Entropy of a four-state model with exclusions up to second neighbours on the square lattice

Each site of the infinite square lattice is in one of the states a, b, c, d. Nearest neighbours must form one of the pairs aa, ab, ac, ad, and diagonal neighbours may not form the pairs ab, ac or bc, in either order. All allowed configurations have weight 1. Bound κ = lim Z^(1/N), where Z sums these weights on a rectangle of N sites with free boundaries. The entropy per site is ln κ.

Bounds are rounded outwards (lower ones down, upper ones up). Gaps and percentages come from the printed numbers.

Let λₙ and μₙ be the growth factors of Z per row on an open strip and on a cylinder, with rows of n sites. Building Z column by column instead uses a matrix S that is symmetric, because the weights are mirror symmetric. Rayleigh's principle for S, with half of a strip as trial vector, gives κ^(n−m) ≥ λₙ/λₘ for odd m < n, and tr Sⁿ gives κⁿ ≤ μₙ for even n (Calkin–Wilf).

Each growth factor is the top eigenvalue of a transfer matrix T. Rows equivalent under spatial symmetry or exchanging b with c form one class, as do those joined by a slash, which continue alike. Entry (i, j) sums the weights of all rows of class j that can follow one of class i. Rows that are forbidden, or that nothing can follow, are left out.

Strip of 1, on a, b, d: T = [1 2 1; 1 0 0; 1 0 0] has the characteristic factor x² − x − 3, so λ₁ = (1 + √13)/2 ≈ 2.3028.
Strip of 2, on aa, ab, ad: T = [1 0 2; 0 1 1; 1 2 1], so λ₂ = 3. Closing it changes nothing, so μ₂ = λ₂.
Strip of 3, on aaa, aab/bac, aad, aba, ada, bab/bad, dad: T = [1 0 2 0 1 0 1; 0 0 0 0 1 0 0; 1 0 1 0 1 0 0; 0 0 0 0 0 3 1; 1 6 2 0 0 6 1; 0 0 0 1 1 0 0; 1 0 0 2 1 0 0] maps (23, 8, 16, 10, 38, 10, 17) to (110, 38, 77, 47, 180, 48, 81), so 47/10 ≤ λ₃ ≤ 77/16. Numerically, λ₃ ≈ 4.7640.
Cylinder of 3, on aaa, aad: T = [1 3; 1 2], so μ₃ = (3 + √13)/2 ≈ 3.3028.
Strip of 4, on aaaa, aaab, aaad, aaba/abac, aada, abab/abad, adab, adad, baad, daad: T = [1 0 2 0 2 0 0 2 0 1; 0 0 0 0 1 0 0 1 0 0; 1 0 1 0 2 0 0 1 0 0; 0 0 0 0 0 0 1 1 0 0; 1 2 2 0 1 0 2 1 2 1; 0 0 0 0 0 2 1 1 0 0; 0 0 0 2 1 2 2 1 0 0; 1 2 1 4 1 4 2 1 0 0; 0 0 0 0 1 0 0 0 0 0; 1 0 0 0 2 0 0 0 0 0] maps (42, 13, 29, 11, 43, 15, 28, 49, 6, 18) to (302, 92, 206, 77, 304, 107, 200, 349, 43, 128), so 77/11 ≤ λ₄ ≤ 302/42. Numerically, λ₄ ≈ 7.1138.
Cylinder of 4, on aaaa, aaab/abac, aaad, abab/abad, adad: T = [1 0 4 0 2; 0 0 0 0 1; 1 0 3 0 1; 0 0 0 3 1; 1 6 2 6 1] maps (16, 3, 11, 6, 18) to (96, 18, 67, 36, 110), so 96/16 ≤ μ₄ ≤ 110/18. Numerically, μ₄ ≈ 6.0606.

Each eigenvalue lies between a Rayleigh quotient and the largest ratio (Tv)ᵢ/vᵢ of a positive vector (Collatz–Wielandt), and what follows uses those enclosures unrounded, or the exact values. The table takes the best m, and gives the least gap so far in ln κ over the entropy, Δ ≈ 0.43 per site.
n | m | κ ≥ | κ ≤ | gap/Δ | time
2 | 1 | 1.3027 | 1.7321 | 66% | <0.01 s
3 | 1 | 1.4383 | – | 43% | <0.01 s
4 | 3 | 1.4932 | 1.5691 | 12% | <0.01 s
5 | 3 | 1.5173 | – | 7.8% | <0.01 s
6 | 5 | 1.5210 | 1.5447 | 3.6% | 0.02 s
7 | 5 | 1.5265 | – | 2.8% | 0.03 s
8 | 7 | 1.5276 | 1.5376 | 1.5% | 0.9 s
9 | 7 | 1.5289 | – | 1.3% | 1 s

Parity matters here: λ₃/λ₂ = 1.588 exceeds κ and μ₃^(1/3) = 1.489 is below κ.

Altogether 1.5289 ≤ κ ≤ 1.5376, so 0.4245 ≤ ln κ ≤ 0.4303. Averaging each interaction independently, like Pauling, gives κ ≈ 4 × (7/16)² × 25/64 = 0.29907, whose logarithm lies 379% of Δ below the lower bound.